Blume–Emery–Griffiths model on the Lieb lattice, with J₁, J₂, J₃, K₁ and D

The infinite Lieb lattice consists of the integer points (x, y) with no odd coordinate (type A) or one (type B), with metric R² = x² + y². Each site has a spin S = 0 or ±1, and H = Σ J SᵢSⱼ + Σ K Sᵢ²Sⱼ² + Σ D Sᵢ², counting each pair once, with couplings labelled by symmetry class.

class | R² | example | pairs per site
1 | 1 | (0,0) to (1,0), A–B | 4/3
2 | 2 | (1,0) to (0,1), B–B | 4/3
3 | 4 | (0,0) to (2,0), A–A | 2/3

Bound the ground-state energy per site, E₀, for (J₁, J₂, J₃, K₁, D) = (−6, 2, −1, −1, 6), (6, 2, 1, 1, 1), (3, −1, 3, 3, 1) and (−5, −2, 3, 5, −1).

With spatial averages Q = ⟨S²⟩, C = ⟨SᵢSⱼ⟩ and X = ⟨Sᵢ²Sⱼ²⟩, the energy per site is E = (4/3)J₁C₁ + (4/3)J₂C₂ + (2/3)J₃C₃ + (4/3)K₁X₁ + (1/3)DQ_A + (2/3)DQ_B. An inequality that holds in every state of a small cluster can be averaged over all the cluster's symmetry images. That makes it a linear constraint on these moments in any configuration, periodic or not. Below, a, b, c, … are the values on a cluster's sites, in order, and brackets give the classes of their pairs. Each step adds a constraint that the last optimum violates, and minimizes E again. The steps were picked from a wider search, with the final certificate known.

For (−6, 2, −1, −1, 6), E = 2Q_A + 4Q_B − 8C₁ + (8/3)C₂ − (2/3)C₃ − (4/3)X₁. Term by term, E ≥ −38/3 at the moments (Q_A, Q_B, C₁, C₂, C₃, X₁) = (0, 0, 1, −1, 1, 1).
On the pair a (0,0), b (2,0) [types AA; in class 3], the integer N = a−b has ⟨N⟩ = 0 and ⟨N²⟩ = 2Q_A − 2C₃, so N(N−1) ≥ 0 gives L₁ = Q_A − C₃ ≥ 0. It was −1 at the last optimum; now linear programming gives E ≥ −12 at (0, 0, 1, −1, 0, 1).
On (1,0), (0,1) [types BB; in class 2], a² + b² + 2ab ≥ 0 in all 3² states, so L₂ = Q_B + C₂ ≥ 0. It was −1; now E ≥ −28/3 at (0, 0, 1, 0, 0, 1).
On (0,0), (1,0) [types AB; in class 1], b² − a²b² ≥ 0 in all 3² states, so L₃ = Q_B − X₁ ≥ 0. It was −1; now E ≥ −8 at (0, 0, 1, 0, 0, 0).
On the sites of L₃, −ab + a²b² ≥ 0 in all 3² states, so L₄ = −C₁ + X₁ ≥ 0. It was −1, but (0, 1, 1, −1, 0, 1) still reaches −8.
On the sites of L₃, a² − a²b² ≥ 0 in all 3² states, so L₅ = Q_A − X₁ ≥ 0. It was −1; now E ≥ −20/3 at (1, 1, 1, −1, 1, 1).
On the right triangle a (0,0), b (1,0), c (0,1) [types ABB; ab, ac in class 1; bc in 2], 2a² + b² + c² − 2ab − 2ac + 2bc − a²b² − a²c² ≥ 0 in all 3³ states, so L₆ = Q_A + Q_B − 2C₁ + C₂ − X₁ ≥ 0. It was −2; now E ≥ −4/3 at (1, 1/3, 1/3, −1/3, 1, 1/3).
The certificate is E + 4/3 = (4/3)L₃ + (8/3)L₄ + (8/3)L₆ + (2/3)(1 − Q_A) + (2/3)(1 − C₃), in which no term is negative. From above, a search of periodic cells suggests S = −1 everywhere. Per cell SᵢSⱼ sums to 4 over 4, 4 over 4 and 2 over 2 pairs, and the moments are (1, 1, 1, 1, 1, 1), so E₀ = −4/3.
Relative to the ordering energy (a uniformly random configuration’s energy minus this one’s), 92/27 + 4/3 = 128/27, the gap went 239%, 225%, 169%, 141%, 141%, 113%, 0, and dropping one constraint reopens it to 19% (L₃), 56% (L₄) or 113% (L₆). In this structure (0,1) and its periodic copies can each change at no cost, and no two share a term, so the residual entropy is at least (1/3) ln 2 per site.

For (6, 2, 1, 1, 1), E = (1/3)Q_A + (2/3)Q_B + 8C₁ + (8/3)C₂ + (2/3)C₃ + (4/3)X₁. With L₁ to L₆, E ≥ −32/3 at (0, 1, −1, −1, −1, 0).
On the sites of L₃, ab + a²b² ≥ 0 in all 3² states, so L₇ = C₁ + X₁ ≥ 0. It was −1; now E ≥ −9 at (1, 1, −1, −1, −1, 1).
On the sites of L₆, 2a² + b² + c² + 2ab + 2ac + 2bc − a²b² − a²c² ≥ 0 in all 3³ states, so L₈ = Q_A + Q_B + 2C₁ + C₂ − X₁ ≥ 0. It was −2; now E ≥ −41/9 at (1, 1, −1/3, −1, −1, 1/3).
On the sites of L₃, −a² − b² + a²b² ≥ −1 in all 3² states, so L₉ = 1 − Q_A − Q_B + X₁ ≥ 0. It was −2/3; now E ≥ −11/3 at (1, 1, −1, 1, −1, 1).
On (0,0), (1,0), (2,0) [types ABA; ab, bc in 1; ac in 3], a² + 2b² + c² + 2ab + 2ac + 2bc − a²b² − b²c² ≥ 0 in all 3³ states, so L₁₀ = Q_A + Q_B + 2C₁ + C₃ − X₁ ≥ 0. It was −2; now E ≥ −25/9 at (1, 1/3, −1/3, −1/3, −1/3, 1/3).
On the sites of L₆, b² + c² + ab + ac + 2bc ≥ 0 in all 3³ states, so L₁₁ = Q_B + C₁ + C₂ ≥ 0. It was −1/3; now E ≥ −8/3 at (0, 1, 0, −1, −1, 0).
The certificate is E + 8/3 = (5/3)L₇ + (7/3)L₈ + (8/3)L₉ + (2/3)L₁₀ + (1/3)L₁₁. Take S = −1 where 2x + y ≡ 0 mod 4; S = +1 for 2; otherwise S = 0 (6-site cell). Per cell SᵢSⱼ sums to −4 over 8, 0 over 8 and 0 over 4 pairs, and the moments are (1, 1/2, −1/2, 0, 0, 1/2), so E₀ = −8/3.
Relative to the ordering energy, 34/27 + 8/3 = 106/27, the gap went 204%, 161%, 48%, 25%, 2.8%, 0, and dropping one constraint reopens it to 42% (L₇), 59% (L₈), 34% (L₉), 25% (L₁₀) or 2.8% (L₁₁). The simpler choice of S = +1 on type A and S = −1 on type B has moments (1, 1, −1, 1, 1, 1), so the certificate's nonzero term is L₁₁ = 1, and it lies (1/3)·1 = 1/3 above the lower bound.

For (3, −1, 3, 3, 1), E = (1/3)Q_A + (2/3)Q_B + 4C₁ − (4/3)C₂ + 2C₃ + 4X₁. With L₁ to L₁₁, E ≥ −3 at (1, 0, 0, 1, −1, 0).
On the sites of L₂, (a−b)(a−b−1) ≥ 0 gives L₁₂ = Q_B − C₂ ≥ 0. It was −1; now E ≥ −8/3 at (0, 1, 0, 1, −1, 0).
On the sites of L₁, a² + b² + 2ab ≥ 0 in all 3² states, so L₁₃ = Q_A + C₃ ≥ 0. It was −1; now E ≥ −5/3 at (1, 0, 0, 0, −1, 0).
The certificate is E + 5/3 = (10/3)L₇ + L₉ + (1/3)L₁₀ + (4/3)L₁₂ + L₁₃ + (2/3)(1 + C₃). Take S = −1 where x + y ≡ 0 mod 4; S = +1 for 2; otherwise S = 0 (6-site √2×√2 cell). Per cell SᵢSⱼ sums to 0 over 8, 0 over 8 and −4 over 4 pairs, which matches the optimum, so E₀ = −5/3.
Relative to the ordering energy, 22/9 + 5/3 = 37/9, the gap went 32%, 24%, 0, and dropping one constraint reopens it to 24% (L₇), 16% (L₉), 16% (L₁₀), 32% (L₁₂) or 24% (L₁₃). For general couplings the multipliers are (4J₂ + 4K₁ + 2D)/3 on L₇, (2J₁ − 6J₂ − 2K₁ − 3D)/3 on L₉, (2J₁ − 2J₂ − 2K₁ − D)/3 on L₁₀, −4J₂/3 on L₁₂, (−4J₂ − D)/3 on L₁₃ and (6J₂ + 2J₃ + 2K₁ + 2D − 2J₁)/3 on (1 + C₃). Varying J₂ alone, the proof holds for −4/3 ≤ J₂ ≤ −1/2.

For (−5, −2, 3, 5, −1), E = −(1/3)Q_A − (2/3)Q_B − (20/3)C₁ − (8/3)C₂ + 2C₃ + (20/3)X₁. With L₁ to L₁₃, E ≥ −17/3 at (1, 1, 1, 1, −1, 1).
On the sites of L₁₀, a² + c² − ab + 2ac − bc ≥ 0 in all 3³ states, so L₁₄ = Q_A − C₁ + C₃ ≥ 0. It was −1; now E ≥ −11/3 at (1, 1, 1, 1, 0, 1).
On the sites of L₁₀, a² + 2b² + c² − 2ab + 2ac − 2bc − a²b² − b²c² ≥ 0 in all 3³ states, so L₁₅ = Q_A + Q_B − 2C₁ + C₃ − X₁ ≥ 0. It was −1; now E ≥ −7/2 at (1/2, 1, 1/2, 1, 0, 1/2).
The certificate is E + 7/2 = (9/2)L₄ + (7/3)L₉ + (3/2)L₁₂ + (11/6)L₁₄ + (1/6)L₁₅ + (7/6)(1 − C₂). Take S = 0 where x + y ≡ 0 mod 4; otherwise S = −1 (6-site √2×√2 cell). Per cell SᵢSⱼ sums to 4 over 8, 8 over 8 and 0 over 4 pairs, which matches the optimum, so E₀ = −7/2.
Relative to the ordering energy, 62/27 + 7/2 = 313/54, the gap went 37%, 2.9%, 0, and dropping one constraint reopens it to 45% (L₄), 37% (L₉), 26% (L₁₂), 11% (L₁₄) or 2.9% (L₁₅). As C₁ = 1/2 − (1/2)L₄ + (1/2)L₁₂ + (1/2)L₁₄ − (1/2)L₁₅ − (1/2)(1 − C₂), any configuration within ε of E₀ has 1/2 − 3ε ≤ C₁ ≤ 1/2 + (1/3)ε.

The searches whose results were kept took 0.3 s.